Certified correlations of a spin-½ Heisenberg strip with two sites, one pentagon and one hexagon per cell

Each cell n ∈ ℤ has spins aₙ and bₙ of length ½ (ħ = 1), and

H = Σₙ [2 aₙ·aₙ₊₁ + aₙ·bₙ₊₁ + bₙ·aₙ₊₂].

Bound the mean of O = bₙ·aₙ₊₁, averaged over n, in every ground state, and then other correlations.

Bounds are rounded outwards (lower ones down, upper ones up). Widths come from the printed bounds.

The spectrum of O runs from −0.75 to 0.25. A matrix-product state of bond dimension χ = 48 has energy at most U = −1.229 per cell. A ground state of H is a trial state for H + tΣₙO, so if that operator's energy is at least L(t), then t⟨O⟩ ≥ L(t) − U.

For t = 1, that operator is the sum of the translates of

K = a₂·a₃ + a₃·a₄ + 0.05 a₂·b₃ + 0.95 a₃·b₄ + 0.65 b₁·a₃ + 0.35 b₂·a₄ + 0.35 b₁·a₂ + 0.65 b₂·a₃.

The sectors of K begin at −1.345 for total spin ½, −1.3573 for 3/2, −1.323 for 5/2 and 1.25 for 7/2. So ⟨O⟩ ≥ (−1.358 + 1.229)/1 ≥ −0.129.

Averaged over translations, any state's density matrix on the consecutive sites a₁, b₁, a₂, b₂, a₃, b₃, a₄, b₄, a₅, b₅ (written a₁…b₅) has equal marginals on its first and last eight spins. Minimizing the energy over all such matrices, at round values of t picked with hindsight from the optimization below, gives:

t | L(t) | ⟨O⟩
−5 | −2.279 | ≤ 0.210
−2 | −1.620 | ≤ 0.196
−1 | −1.435 | ≤ 0.206
0.5 | −1.289 | ≥ −0.120
1 | −1.321 | ≥ −0.092
2 | −1.697 | ≥ −0.234

With t optimized for each side, and shown rounded, the interval closes as follows. Each row rests on separate certificates, which are not printed. Widths are fractions of the operator's spectral range.

best cluster tried of each length, by L(0) | L(0) | best t (lower, upper) | ⟨O⟩ | width | time
b₁…b₃ | −1.667 | 1.603, −15.2 | −0.321 to 0.243 | 56% | 0.06 s
a₁…b₃ | −1.667 | 1.567, −15.2 | −0.194 to 0.243 | 44% | 0.09 s
b₁…b₄ | −1.330 | 0.90, −2.54 | −0.098 to 0.207 | 31% | 0.1 s
a₁…b₄ | −1.321 | 0.897, −2.3 | −0.091 to 0.204 | 30% | 0.2 s
b₁…b₅ | −1.307 | 0.869, −1.8 | −0.090 to 0.196 | 29% | 0.3 s
a₁…b₅ | −1.307 | 0.869, −1.8 | −0.090 to 0.196 | 29% | 1 s

Without any U, a₁…b₅ allows −0.75 to 0.25; with U = −0.74999 (χ = 1), −0.458 to 0.25; with U = −0.944 (χ = 2), −0.320 to 0.25; with U = −1.119 (χ = 4), −0.192 to 0.232; with U = −1.182 (χ = 8), −0.138 to 0.216.

The same method bounds other means. The last two columns, from the density matrix that gives L(0) and from the trial state, are uncertified.

operator | spectral range | proved on a₁…b₅ | width | at L(0) | trial state
aₙ·aₙ₊₁ | 1 | −0.380 to −0.148 | 23% | −0.327 | −0.282
aₙ·bₙ₊₁ | 1 | −0.568 to −0.105 | 46% | −0.327 | −0.380
bₙ·aₙ₊₂ | 1 | −0.566 to −0.105 | 46% | −0.327 | −0.285
aₙ·bₙ | 1 | −0.090 to 0.196 | 29% | 0.077 | 0.103
bₙ·aₙ₊₁ | 1 | −0.090 to 0.196 | 29% | 0.077 | 0.066
bₙ·bₙ₊₁ | 1 | −0.377 to −0.003 | 37% | −0.327 | −0.206
aₙ·aₙ₊₂ | 1 | −0.130 to 0.137 | 27% | 0.077 | 0.027
bₙ·bₙ₊₂ | 1 | −0.233 to 0.141 | 37% | 0.077 | −0.029
aₙ·bₙ₊₂ | 1 | 0.012 to 0.25 | 24% | 0.250 | 0.174

The signs of ⟨aₙ·bₙ⟩, ⟨bₙ·aₙ₊₁⟩, ⟨aₙ·aₙ₊₂⟩ and ⟨bₙ·bₙ₊₂⟩ stay open.